Ground-state bootstrap of coupled anharmonic modes

On the whole of ℝ², with ħ = 1, H = ½(p_x² + p_y²) + V and
  V = 0.5x⁴ + 0.25y⁴ − 0.5xy + 0.1xy².
Bound the ground energy E₀ on both sides.

Bounds, including derived ones, are rounded outwards (lower ones down, upper ones up). Widths, growth factors and percentages come from the printed numbers, and keep two significant digits.

The partial derivatives of V are
  V_x = 2x³ + 0.1y² − 0.5y
  V_y = y³ + 0.2xy − 0.5x
Stationarity, ⟨[H, O]⟩ = 0, gives
  O = xp_x: ⟨p_x²⟩ = 2⟨x⁴⟩ + 0.1⟨xy²⟩ − 0.5⟨xy⟩
  O = yp_y: ⟨p_y²⟩ = ⟨y⁴⟩ + 0.2⟨xy²⟩ − 0.5⟨xy⟩
  O = p_x: 2⟨x³⟩ + 0.1⟨y²⟩ − 0.5⟨y⟩ = 0
  O = p_y: ⟨y³⟩ + 0.2⟨xy⟩ − 0.5⟨x⟩ = 0
So E₀ = ⟨ε⟩, with ε = 1.5x⁴ + 0.75y⁴ + 0.25xy² − xy.

Every state has ⟨O†O⟩ ≥ 0, and the ground state also has ⟨O†[H, O]⟩ ≥ 0, as O cannot lower its energy. For O = ∂_x + W, with a polynomial W, these are ⟨P⟩ ≥ 0 and ⟨N⟩ ≥ 0, where
  P = xV_x + W² − W_x, N = ½V_xx − 2WV_x + 0.5|∇W|², and likewise in the other variables.

From below:
  O = ∂_x + x − 0.3y − 0.1x² + 0.1y²: P₁ = 2.01x⁴ − 0.02x²y² + 0.01y⁴ − 0.2x³ + 0.06x²y + 0.3xy² − 0.06y³ + x² − 1.1xy + 0.09y² + 0.2x − 1
  O = ∂_y − 0.3x + 0.8y: P₂ = y⁴ + 0.2xy² + 0.09x² − 0.98xy + 0.64y² − 0.8
  ε − 0.5P₁ − 0.5P₂ = 0.495x⁴ + 0.01x²y² + 0.245y⁴ + 0.1x³ − 0.03x²y + 0.03y³ − 0.545x² + 0.04xy − 0.365y² − 0.1x + 0.9
This equals 0.54 + vᵀGv, where the positive pivots of G's Gaussian elimination show that it is a sum of squares:
  v = (y², x², y, x, 1), G = [0.245, 0.005, 0.015, 0, −0.193; 0.005, 0.495, −0.015, 0.05, −0.303; 0.015, −0.015, 0.021, 0.02, 0; 0, 0.05, 0.02, 0.061, −0.05; −0.193, −0.303, 0, −0.05, 0.36], pivots ≈ 0.25, 0.49, 0.020, 0.032, 0.011
Hence E₀ ≥ 0.54.

From above:
  O = ∂_x + 2.2x: N₃ = −8.8x⁴ − 0.44xy² + 3x² + 2.2xy + 2.42
  O = ∂_y + 1.7y: N₄ = −3.4y⁴ − 0.68xy² + 1.7xy + 1.5y² + 0.1x + 1.445
  −ε − 0.23N₃ − 0.3N₄ − 0.01V_x − 0.01V_y = 0.524x⁴ + 0.27y⁴ − 0.02x³ + 0.0552xy² − 0.01y³ − 0.69x² − 0.018xy − 0.451y² − 0.025x + 0.005y − 0.9901
This equals −1.44 + vᵀGv:
  v = (y², x², y, x, 1), G = [0.27, 0, −0.005, 0.0276, −0.229; 0, 0.524, 0, −0.01, −0.354; −0.005, 0, 0.007, −0.009, 0.0025; 0.0276, −0.01, −0.009, 0.018, −0.0125; −0.229, −0.354, 0.0025, −0.0125, 0.4499], pivots ≈ 0.27, 0.52, 0.0069, 0.0046, 0.015
Hence E₀ ≤ 1.44.

Give weight 1 to x and y and weight 2 to each momentum. Both conditions, for all O up to a total weight, and stationarity, for products of two such O, form a semidefinite program in the moments. Its least and greatest ⟨H⟩ bound E₀, and its duals are checked exactly. The width between the bounds is relative to the zero-point energy, E₀ − min V ≈ 1.05.

constraints | free moments | lower | upper | width | seconds
⟨V⟩ with position moments only | 14 | −0.1153 | none | — | 0.01
weight 2, without ⟨O†[H, O]⟩ ≥ 0 | 11 | 0.625 | none | — | 0.02
weight 2 (8 operators) | 17 | 0.625 | 1.389 | 0.73 | 0.02
weight 3 (16 operators) | 35 | 0.9293 | 0.972 | 0.041 | 0.07
weight 4 (30 operators) | 52 | 0.932734 | 0.93347 | 7.0×10⁻⁴ | 0.3
weight 5 (50 operators) | 85 | 0.93275308 | 0.9327545 | 1.4×10⁻⁶ | 2
weight 6 (80 operators) | 115 | 0.93275313 | 0.93275315 | 1.9×10⁻⁸ | 11

Trial states give E₀ ≤ 0.951 (Hartree product) and E₀ ≤ 0.93275314 (44 oscillator states a variable). The bootstrap's upper bound passes the first at weight 4.

With constraints left out at weight 4, each bound's distance from the opposite end of the best interval, [0.93275313, 0.93275314], grows by the factor in brackets:

restriction | lower | upper
momenta appear in no product | 0.9249 (×410) | 1.344 (×570)
no product of two momenta | 0.93260 (×8.0) | 0.93357 (×1.1)
⟨O†[H, O]⟩ ≥ 0 only to weight 3, stationarity kept | 0.9293 (×180) | 0.972 (×55)
⟨O†O⟩ only to weight 3 | 0.9298 (×150) | 0.947 (×20)
no O of weight 4 acts on x | 0.9308 (×100) | 0.955 (×31)

The same constraints bound other means. The further columns are uncertified.

mean of | certified at weight 4 | a loose optimum at weight 2, without ⟨O†[H, O]⟩ ≥ 0 | Hartree product state
x | [−0.0300, −0.0288] | −0.025 | −0.027
y | [−0.0214, −0.0200] | −0.024 | −0.011
x² | [0.3723, 0.3736] | 0.55 | 0.36
y² | [0.4715, 0.4734] | 0.70 | 0.46
xy | [0.0700, 0.0711] | 0.20 | 0.00031
x⁴ | [0.37313, 0.37361] | 0.30 | 0.35
p_x² | [0.70887, 0.70942] | 0.51 | 0.71

The covariance of x and y is in [0.0693, 0.0706], so they are correlated. The variance of y is at least 0.471, so the dipole sum rule makes its polarizability at least 4 × 0.471² ≥ 0.887. A Gaussian with variances 0.35 and 0.44, centred at (−0.02, −0.01), gives E₀ ≤ 0.9697, above the best upper bound by 3.5% of the zero-point energy.